Bounds from concavity in the Kondo lattice model on the chain at n = 1/4

Spin-½ electrons move on an infinite one-dimensional lattice. Each site i also has a localized spin ½, labelled i′. The bonds are j–(j+1). Each site has two bonds.

  H = −Σ_bonds t T_ij + Σ_sites J_K S_i·S_i′,

with T_ij = Σ_σ (c†_iσ c_jσ + h.c.), n_i = n_i↑ + n_i↓ and S_i the spin at i. Here t = 1 and J_K = −4. There are n = 1/4 electrons per site, and e is the ground-state energy per site. What do energy bounds at other values of J_K prove about w = ⟨∂H/∂J_K⟩ per site, in any ground state at J_K = −4?

Bounds on e and w are rounded outwards (lower ones down, upper ones up), and a tiny safety margin can shift even round values. Gaps come from the printed numbers.

Here w = ⟨S_i·S_i′⟩, averaged over equivalent terms. The ground state at J_K = −4 is a trial state at any other J_K, so e(J_K) ≤ e(−4) + (J_K + 4)w. A lower bound at a larger J_K therefore limits w from below, and one at a smaller J_K from above.

Lower bounds come from Anderson's argument. In a symmetry-averaged state equivalent terms have equal means, so one cell of H − μ Σ n_i has the same mean as any cluster operator h with the same total coefficient for each type of term. That mean is at least the lowest level of h over all particle numbers. The coefficients are optimized on the sites 0 1 2, and then on 0 1 2 3 4, there with T_ij and S_i·S_j allowed on further pairs, in 2 s a point. Upper bounds are from matrix-product states of bond dimension up to 56. The gap between the two is given relative to the energy that the upper bound gains over uncorrelated sites, filled at random so as to minimize just the on-site terms.

At J_K = −4, with sites numbered from 1 as listed, the coefficients on three sites, at μ = −3, round to
  h = −(T_12 + T_23)/2 − 2.75(S_1·S_1′ + S_3·S_3′)/2 − 1.25 S_2·S_2′ + 1.69(n_1 + n_3)/2 + 1.31 n_2.
With 0, 1, 2, … electrons the lowest levels are about 0.000, 0.000, 0.31, 0.99, 2.14, 3.85, 6.00. The proved minimum gives e ≥ −0.0001 − 3 × 0.25 = −0.7501.

At J_K = −8, the coefficients on three sites, at μ = −4, round to
  h = −(T_12 + T_23)/2 − 5.41(S_1·S_1′ + S_3·S_3′)/2 − 2.59 S_2·S_2′ + 2.35(n_1 + n_3)/2 + 1.65 n_2.
The levels are about 0.000, 0.000, 0.41, 1.28, 3.02, 5.18, 8.00. The proved minimum gives e ≥ −0.0001 − 4 × 0.25 = −1.0001.

The table's other lower bounds, including all those on 5 sites, come from separate certificates that are not shown. Unless stated otherwise, what follows uses the better lower bound in each row.
J_K | lower bound, 3 sites | lower bound, 5 sites | upper bound | uncorrelated sites | gap
−16 | −1.5001 | −1.4719 | – | – | –
−12 | −1.2501 | −1.2219 | – | – | –
−8 | −1.0001 | −0.9719 | −0.9501 | −0.5000 | 4.8%
−6 | −0.8751 | −0.8469 | – | – | –
−4 | −0.7501 | −0.7219 | −0.7001 | −0.2500 | 4.8%
−3 | −0.6876 | −0.6595 | – | – | –
−2 | −0.6251 | −0.6004 | −0.5757 | −0.1250 | 5.5%
−1 | −0.5626 | −0.5457 | – | – | –
0 | −0.5001 | −0.5001 | – | – | –

The chords from J_K = −4 are:
  to −16: w ≤ (−0.7001 + 1.4719)/12 ≤ 0.065
  to −12: w ≤ (−0.7001 + 1.2219)/8 ≤ 0.066
  to −8: w ≤ (−0.7001 + 0.9719)/4 ≤ 0.068
  to −6: w ≤ (−0.7001 + 0.8469)/2 ≤ 0.074
  to −3: w ≥ (−0.6595 + 0.7001) ≥ 0.040
  to −2: w ≥ (−0.6004 + 0.7001)/2 ≥ 0.049
  to −1: w ≥ (−0.5457 + 0.7001)/3 ≥ 0.051
  to 0: w ≥ (−0.5001 + 0.7001)/4 ≥ 0.050
So 0.051 ≤ w ≤ 0.065, from J_K = −1 and −16. The trial state has 0.063 (uncertified). With three sites the range is 0.050 to 0.067. The short chord to −3 is not the best, and over so small a step the gap 0.0218 amounts to 0.022 in w.

At J_K = −8 the best chords go to −2 and −16: w ≥ (−0.6004 + 0.9501)/6 ≥ 0.058 and w ≤ (−0.9501 + 1.4719)/8 ≤ 0.066, against 0.063 in the trial state.
At J_K = −2 the best chords go to 0 and −16: w ≥ (−0.5001 + 0.5757)/2 ≥ 0.037 and w ≤ (−0.5757 + 1.4719)/14 ≤ 0.065, against 0.059 in the trial state.
These two ranges overlap, so they do not prove that w changes at all. Concavity also fills in the table: e(−3.5) is at least the average of −0.7219 and −0.6595, so at least −0.6907, and at most −0.7001 + 0.5 × (0.065) ≤ −0.6676.